A band-filling lower bound for the Kondo lattice model on the square lattice of coupled ladders at n = 1

Spin-½ electrons move on an infinite two-dimensional lattice with sites A and B in each cell. Each site i also has a localized spin ½, labelled i′. Each cell's bonds, with the far end's cell offset in brackets, are of three types:
  α (in ladders): A–B, with t = 1
  β (in ladders): A–A(0,1), B–B(0,1), with t = 1
  γ (between ladders): B–A(1,0), with t = 0.3
Each site has four bonds.

  H = −Σ_bonds t T_ij + Σ_sites J_K S_i·S_i′,

with T_ij = Σ_σ (c†_iσ c_jσ + h.c.), n_i = n_i↑ + n_i↓ and S_i the spin at i. Here J_K = 2. There is n = 1 electron per site, and e is the ground-state energy per site. How well does Pauli's principle for composite fermions bound e?

Bounds are rounded outwards (lower ones down, upper ones up). Gaps and percentages come from the printed numbers.

All sites are equivalent, so a ground state averaged over lattice symmetries and spin rotations has ⟨n_iσ⟩ = 1/2. Let F_i = (S_i′·σ)c_i, with σ the Pauli matrices, and y = S_i·S_i′. Summed over spin, c†F = 2y and F†F = (3/4)n_i − 2y. The mean anticommutators are 1 for c and 3/4 − 2⟨y⟩ for F, with no cross term, and ⟨y⟩ ≥ −3/4 makes the latter at most 9/4. For any μ and λ, H − (μ − 3λ/4)N is a quadratic form in (c, F), and each level ε of the hopping matrix gives it the block [[ε − μ, 0.5 + λ/2], [0.5 + λ/2, λ]]. Since 0 ≤ A†A ≤ {A, A†} for any sum A of these operators, the matching block of occupations lies between 0 and diag(1, 9/4). Its least energy f is the sum of the negative eigenvalues of that diagonal matrix times the form's block. They solve E² − τE + D = 0, with τ the product's trace and D its determinant. With both spins,
  e ≥ μ − 0.75λ + 2 avg f(ε),
where avg is the mean over the levels.

At wave vector k the levels solve ε² + (4 cos k₂)ε + 0.91 − 0.6 cos k₁ + 2 cos 2k₂ = 0. Let w sum the products of t over the walks of j steps from A to each site. By j:
    1: 1 on A(0,−1), B, A(0,1); 0.3 on B(−1,0). Σw² = 3.09.
    2: 3.09 on A; 2 on B(0,−1), B(0,1); 1 on A(0,−2), A(0,2); 0.6 on B(−1,−1), B(−1,1); 0.3 on A(−1,0), A(1,0). Σw² = 20.4481.
    3: 7.18 on B; 6.27 on A(0,−1), A(0,1); 3 on B(0,−2), B(0,2); 2.427 on B(−1,0); 1 on A(0,−3), A(0,3); 0.9 on B(−1,−2), A(−1,−1), A(−1,1), B(−1,2), A(1,−1), A(1,1); 0.3 on B(1,0); 0.09 on B(−2,0). Σw² ≈ 161.03.
    4: 20.4481 on A; 16.72 on B(0,−1), B(0,1); 10.54 on A(0,−2), A(0,2); 6.108 on B(−1,−1), B(−1,1); 4.254 on A(−1,0), A(1,0); 4 on B(0,−3), B(0,3); 1.8 on 4 sites; 1.2 on 4 sites; 1 on A(0,−4), A(0,4); 0.36 on B(−2,−1), B(−2,1); 0.09 on A(−2,0), A(2,0). Σw² ≈ 1363.2.
The moment M_j = avg ε^j is (−1)^j w at the start, and M_2j = Σw². So M_2 = 3.09, M_4 = 20.4481, M_6 ≈ 161.03 and M_8 ≈ 1363.2, and odd ones vanish. Numbers marked ≈ are rounded from exact fractions, which the later steps use.

A site's |t| add up to 3.3, so x = ε/3.3 lies in [−1, 1], and any polynomial p(x) ≤ f there gives a bound. It suffices that p ≤ 0, p ≤ τ and p² − τp + D ≥ 0, which exact root isolation confirms. The mean of x^j is M_j/3.3^j, shown rounded where it is long.
  μ = −0.3, λ = 0.1: τ = ε + 0.525, D = 0.225ε − 0.613125, p = −1.129x² + 1.599x − 0.624, and −0.375 + 2(−0.624 − 1.129 × 103/363) gives e ≥ −2.2637.
  μ = −0.3, λ = 0.1: τ = ε + 0.525, D = 0.225ε − 0.613125, p = 0.399x⁴ + 0.01x³ − 1.42x² + 1.59x − 0.58, and −0.375 + 2(−0.58 − 1.42 × 103/363 + 0.399 × 0.17242) gives e ≥ −2.2033.
  μ = −0.2, λ = 0.1: τ = ε + 0.425, D = 0.225ε − 0.635625, p = −0.438x⁶ − 0.027x⁵ + 0.976x⁴ + 0.004x³ − 1.586x² + 1.672x − 0.615, and −0.275 + 2(−0.615 − 1.586 × 103/363 + 0.976 × 0.17242 − 0.438 × 0.12468) gives e ≥ −2.1777.
For the last, with each entry rounded from its exact value:
ε | τ | D | roots | f | p
−3.3 | −2.875 | −1.378 | −3.293, 0.418 | −3.293 | −3.312
−2.475 | −2.050 | −1.193 | −2.523, 0.473 | −2.523 | −2.526
−1.65 | −1.225 | −1.007 | −1.788, 0.563 | −1.788 | −1.793
−0.825 | −0.400 | −0.821 | −1.128, 0.728 | −1.128 | −1.128
0 | 0.425 | −0.636 | −0.613, 1.038 | −0.613 | −0.615
0.825 | 1.250 | −0.450 | −0.292, 1.542 | −0.292 | −0.292
1.65 | 2.075 | −0.264 | −0.120, 2.195 | −0.120 | −0.122
2.475 | 2.900 | −0.079 | −0.027, 2.927 | −0.027 | −0.027
3.3 | 3.725 | 0.107 | 0.029, 3.696 | 0 | −0.014

Upper bounds come from trial states. Uncorrelated sites, filled at random so as to minimize just the on-site terms, have energy −1.5. A Fermi sea among frozen local spins (hardly any net spin) gives e ≤ −1.5883. Separate strips holding 3/4 of the bonds, in matrix-product states of bond dimension 120, give e ≤ −1.9873. A gap is the distance from a lower bound to −1.9873, relative to the energy −1.5 + 1.9873 = 0.4873 gained over the uncorrelated sites.

Higher degrees use longer walks:
highest degree allowed | μ | λ | lower bound | gap | seconds
2 | −0.3 | 0.1 | −2.2637 | 57% | 0.2
4 | −0.3 | 0.1 | −2.2033 | 44% | 0.3
6 | −0.2 | 0.1 | −2.1777 | 39% | 0.3
8 | −0.2 | 0.1 | −2.1752 | 39% | 0.3
12 | −0.2 | 0.11 | −2.1742 | 38% | 0.4
16 | −0.2 | 0.11 | −2.1738 | 38% | 0.5
24 | −0.2 | 0.11 | −2.1737 | 38% | 0.9

Bounding the two parts of H separately gives −1.4611 for the free band (at degree 24) and −1.5 for the on-site term, or −2.9611 together, a gap of 200%. The table's last row closes 81% of that. With λ = 0, which leaves out the identity for F†F, degree 24 gives −2.2093 in place of −2.1737.

Anderson's bound instead spreads one cell of H over equivalent terms of an operator h on the sites A00 B00 B01 A10, numbered from 1, and takes its lowest level over all particle numbers. Sites are named by position, so B10 is site B of cell (1,0). The best weights round to
  h = −T_12 − 2 T_23 − 0.3 T_24 + 3.82 S_2·S_2′ + 0.18 S_3·S_3′.
With 0, 1, 2, … electrons the lowest levels are about 0.00, −4.11, −5.024, −5.031, −5.031, −5.031, −5.024, −4.11, 0.00. The proved minimum gives e ≥ −5.0310/2 = −2.5155.
Below, n varies, and new upper bounds are from mean-field states.
n | separate parts | degree 24 | cluster | upper bound
1/4 | −1.0887 | −0.9152 | −1.0748 | −0.7416
1/2 | −1.9116 | −1.5288 | −1.8544 | −1.2154
3/4 | −2.5073 | −1.9423 | −2.3234 | −1.4565
1 | −2.9611 | −2.1737 | −2.5155 | −1.9873
The cluster never beats the degree-24 bound here.

Result: −2.1737 ≤ e ≤ −1.9873, a gap of 38%. The lower bound comes from band filling at degree 24, by a separate certificate that is not shown. The best mean-field energy found, −1.5883, is too high by 0.3990 to 0.5854.